Consistent marginals for a spin-½ chain with XX, XZ, ZX and YY terms

Each site n ∈ ℤ has a spin ½, with Pauli matrices Xₙ, Yₙ, Zₙ, and

H = Σₙ [−XₙXₙ₊₁ − 0.25 (XₙZₙ₊₁ + ZₙXₙ₊₁) + 0.5 YₙYₙ₊₁].

Bound the ground-state energy per site, e, by requiring a cluster's density matrix to look translation invariant.

Gaps and percentages come from the printed, rounded numbers, unless stated otherwise.

On sites 1…4, sharing each term equally among its copies gives

K = −(1/3) (X₁X₂ + X₂X₃ + X₃X₄) − (1/12) (X₁Z₂ + X₂Z₃ + X₃Z₄ + Z₁X₂ + Z₂X₃ + Z₃X₄) + (1/6) (Y₁Y₂ + Y₂Y₃ + Y₃Y₄),

whose translates add up to H. The lowest of the 16 levels of K is −1.18223. The lowest is a root of 36λ⁴ − 55λ² − 3λ + 3. So e ≥ −1.1823 (bounds are verified and rounded outwards). Averaged over translations, the true state has the same reduced density matrix (marginal) on sites 1, 2, 3 and on 2, 3, 4, and minimizing ⟨K⟩ under that condition raises the bound to −1.1492. To see what matters, each row below requires one more operator to have the same mean on all its copies in the cluster. Each was picked for its gain and simplicity, from up to 13 tried at that step.

operator | copies' means in the previous optimal density matrix | e ≥ | part of the full gain so far
YₙYₙ₊₁ | −0.65, −0.22, −0.65 | −1.1492 | 100%

The multipliers of these conditions add terms that cancel between translates. Rounded, they give the certificate

K′ = −0.25 X₁X₂ − 0.5 X₂X₃ − 0.25 X₃X₄ − 0.0625 X₁Z₂ − 0.125 X₂Z₃ − 0.0625 X₃Z₄ − 0.0625 Z₁X₂ − 0.125 Z₂X₃ − 0.0625 Z₃X₄ + 0.125 Y₁Y₂ + 0.25 Y₂Y₃ + 0.125 Y₃Y₄.

The lowest of the 16 levels of K′ is −1.1492. The lowest is a root of 16λ³ − 22λ − 1. So e ≥ −1.1492.

On sites 1…5, equal shares give −1.1296, and equal marginals on 1…4 and on 2…5 give −1.1154.

operator | copies' means in the previous optimal density matrix | e ≥ | part of the full gain so far | lost if only this row is dropped (from unrounded values)
XₙXₙ₊₁ | 0.94, 0.86, 0.86, 0.94 | −1.1205 | 64% | 41%
XₙZₙ₊₁ | 0.12, 0.11, 0.17, 0.25 | −1.1179 | 82% | 7%
ZₙXₙ₊₂ | 0.28, 0.20, 0.18 | −1.1161 | 95% | 5%
ZₙZₙ₊₁ | 0.307, 0.278, 0.283, 0.314 | −1.1156 | 99% | 3%

Rounded, the multipliers of these conditions give

K″ = −0.1 X₁X₂ − 0.38 X₂X₃ − 0.42 X₃X₄ − 0.1 X₄X₅ − 0.02 X₁Z₂ − 0.12 X₂Z₃ − 0.07 X₃Z₄ − 0.04 X₄Z₅ − 0.06 Z₁X₂ − 0.065 Z₂X₃ − 0.065 Z₃X₄ − 0.06 Z₄X₅ + 0.12 Y₁Y₂ + 0.13 Y₂Y₃ + 0.13 Y₃Y₄ + 0.12 Y₄Y₅ + 0.04 Z₁X₃ − 0.06 Z₂X₄ + 0.02 Z₃X₅ + 0.02 Z₁Z₂ − 0.02 Z₂Z₃ − 0.02 Z₃Z₄ + 0.02 Z₄Z₅.

The lowest of the 32 levels of K″ is −1.1162. So e ≥ −1.1162. The last row's −1.1156 uses the multipliers before rounding, and the full −1.1154 uses all the conditions, in separate certificates.

Matrix-product states of bond dimension χ give e ≤ −1.1055 (χ = 2) and −1.10609 (χ = 4 to 32). The best product state found has −1.05902, so the correlation energy is about 0.04707. The table's three lower bounds impose no condition, equal means for the terms of H, and equal marginals. The gap from the third to −1.10609 is given relative to the correlation energy.

cluster | states | no condition | terms of H | marginals | gap | time
1, 2 | 4 | −1.5 | −1.5 | −1.5 | 837% | 0.3 s
1, 2, 3 | 8 | −1.1492 | −1.1492 | −1.1492 | 92% | 0.02 s
1…4 | 16 | −1.1823 | −1.1492 | −1.1492 | 92% | 0.02 s
1…5 | 32 | −1.1296 | −1.1154 | −1.1154 | 20% | 0.03 s
1…6 | 64 | −1.138 | −1.1154 | −1.1154 | 20% | 0.1 s
1…7 | 128 | −1.122 | −1.1086 | −1.1086 | 5.3% | 2 s

Hence −1.1086 ≤ e ≤ −1.10609. The lower bound comes from the marginals on sites 1…7, by a separate certificate that is not printed. On sites 1…7, operators outside H add nothing to the digits of −1.1086.

uncertified mean | optimum on 4 spins | on 7 | trial state
XₙXₙ₊₁ | 0.888 | 0.908 | 0.914
XₙZₙ₊₁ | 0.125 | 0.162 | 0.167
ZₙXₙ₊₁ | 0.125 | 0.162 | 0.167
YₙYₙ₊₁ | −0.396 | −0.239 | −0.218

The optimum has entropy under 0.01 bits on sites 1…4 but 1.00 on 1, 2, 3, a drop that no translation-invariant state can have. On 1…7 the drop is 0.14 bits.

With coefficient g on O = YₙYₙ₊₁, equal marginals within sites 1…6 and freshly optimized trial states with χ ≤ 16 give:

g | e ≥ | e ≤ | product state | gap | ⟨O⟩ at the optimum | in the trial state
0.25 | −1.06849 | −1.06770 | −1.05902 | 9.1% | −0.104 | −0.091
0.5 | −1.1154 | −1.10609 | −1.05902 | 20% | −0.278 | −0.218
0.75 | −1.209 | −1.177 | −1.059 | 27% | −0.469 | −0.360
1 | −1.348 | −1.290 | −1.059 | 25% | −0.634 | −0.553
1.5 | −1.721 | −1.674 | −1.500 | 27% | −0.827 | −0.871